Energy bounds for the spin-½ Heisenberg chain with bonds from the substitution A → AAB, B → BAA

An infinite chain has spins Sₙ of length ½ (ħ = 1). A bond of type A adds Sₙ·Sₙ₊₁ to H, and one of type B adds 0.5 Sₙ·Sₙ₊₁. The letters are those of the infinite word that A → AAB, B → BAA generates. Bound the ground-state energy per site, e.

Bounds are rounded outwards (lower ones down, upper ones up). Gaps come from the printed bounds.

The word begins AABAABBAAAABAABBAABAAAAB. The letter counts transform by [[2, 2], [1, 1]], with leading eigenvalue 3, so A and B have frequencies 2/3 and 1/3. Counting longer words in the substituted ones gives theirs likewise. Share each term equally among the windows of three spins that hold it. H is the sum of the windows' operators, so e is at least the mean of their lowest levels.

bonds | frequency | operator | lowest level
AA | 5/12 | 0.5 S₁·S₂ + 0.5 S₂·S₃ | −0.5
AB | 1/4 | 0.5 S₁·S₂ + 0.25 S₂·S₃ | −(3 + 2√3)/16 ≈ −0.4040
BA | 1/4 | 0.25 S₁·S₂ + 0.5 S₂·S₃ | −(3 + 2√3)/16 ≈ −0.4040
BB | 1/12 | 0.25 S₁·S₂ + 0.25 S₂·S₃ | −0.25

So e ≥ −0.4312.

On four spins equal shares give −0.4536. Shares may depend on the word, if they still add up along the chain. These optimized and rounded ones do better:

bonds | frequency | operator | lowest level
AAA | 1/6 | 0.3 S₁·S₂ + 0.4 S₂·S₃ + 0.3 S₃·S₄ | −(5 + 2√7)/20 ≈ −0.5146
AAB | 1/4 | 0.3 S₁·S₂ + 0.3 S₂·S₃ | −0.3
ABA | 1/6 | 0.4 S₁·S₂ + 0.5 S₂·S₃ + 0.4 S₃·S₄ | −0.675
ABB | 1/12 | 0.4 S₁·S₂ + 0.4 S₂·S₃ + 0.1 S₃·S₄ | −(9 + 2√21)/40 ≈ −0.4541
BAA | 1/4 | 0.3 S₂·S₃ + 0.3 S₃·S₄ | −0.3
BBA | 1/12 | 0.1 S₁·S₂ + 0.4 S₂·S₃ + 0.4 S₃·S₄ | −(9 + 2√21)/40 ≈ −0.4541

So e ≥ −0.4240.

On five spins equal shares give −0.4123. These optimized and rounded ones do better:

bonds | frequency | operator | lowest level
AAAA | 1/12 | 0.2 S₁·S₂ + 0.3 S₂·S₃ + 0.3 S₃·S₄ + 0.2 S₄·S₅ | −0.4692
AAAB | 1/12 | 0.2 S₁·S₂ + 0.4 S₂·S₃ + 0.6 S₃·S₄ + 0.2 S₄·S₅ | −0.6711
AABA | 1/6 | 0.1 S₁·S₂ + 0.15 S₂·S₃ + 0.05 S₃·S₄ + 0.05 S₄·S₅ | −0.1710
AABB | 1/12 | 0.1 S₁·S₂ + 0.2 S₂·S₃ + 0.2 S₃·S₄ + 0.1 S₄·S₅ | −(2 + √13)/20 ≈ −0.2803
ABAA | 1/6 | 0.05 S₁·S₂ + 0.05 S₂·S₃ + 0.15 S₃·S₄ + 0.1 S₄·S₅ | −0.1710
ABBA | 1/12 | 0 | 0
BAAA | 1/12 | 0.2 S₁·S₂ + 0.6 S₂·S₃ + 0.4 S₃·S₄ + 0.2 S₄·S₅ | −0.6711
BAAB | 1/6 | 0.2 S₁·S₂ + 0.7 S₂·S₃ + 0.7 S₃·S₄ + 0.2 S₄·S₅ | −0.8491
BBAA | 1/12 | 0.1 S₁·S₂ + 0.2 S₂·S₃ + 0.2 S₃·S₄ + 0.1 S₄·S₅ | −(2 + √13)/20 ≈ −0.2803

So e ≥ −0.3962.

From above, cut the chain into blocks in symmetrized ground states, so that cut bonds average to zero. For example, open blocks have ground energies −0.750 for A, −0.375 for B, −1.616 for AAA, −1.286 for AAB, −1.526 for ABA and −1.161 for ABB. Optimized cuts give e ≤ −0.312 for blocks of up to 2 spins, −0.346 for 4, −0.359 for 6, −0.366 for 8, −0.367 for 10, −0.370 for 12 and −0.371 for 14. With up to six, the main blocks are AABAA (44% of the spins), AABBA (22%) and BAAAA (11%). After 6 substitutions A and B become blocks of 729 and 729 spins that tile the chain with the frequencies of A and B. On them, matrix-product states of bond dimension 16 have energies of at most −274.08 and −274.17, so the mean energy over the mean length gives e ≤ −0.3760.

In the optimized lower bounds below, each window may pass to the next any operator on their common spins, which can beat the shares printed above. A gap is the distance to −0.3760, as a fraction of |e| ≈ 0.3760.

spins | words | equal shares | gap | optimized | gap | time
3 | 4 | −0.4312 | 15% | −0.4312 | 15% | 0.06 s
4 | 6 | −0.4536 | 21% | −0.422 | 12% | 0.1 s
5 | 9 | −0.4123 | 9.7% | −0.396 | 5.3% | 0.3 s
6 | 12 | −0.422 | 12% | −0.392 | 4.3% | 0.6 s
7 | 15 | −0.403 | 7.2% | −0.3844 | 2.2% | 1 s
8 | 18 | −0.408 | 8.5% | −0.3842 | 2.2% | 8 s

Hence −0.3842 ≤ e ≤ −0.3760. The lower bound comes from the optimized windows of eight spins in this table, by a separate certificate that is not printed.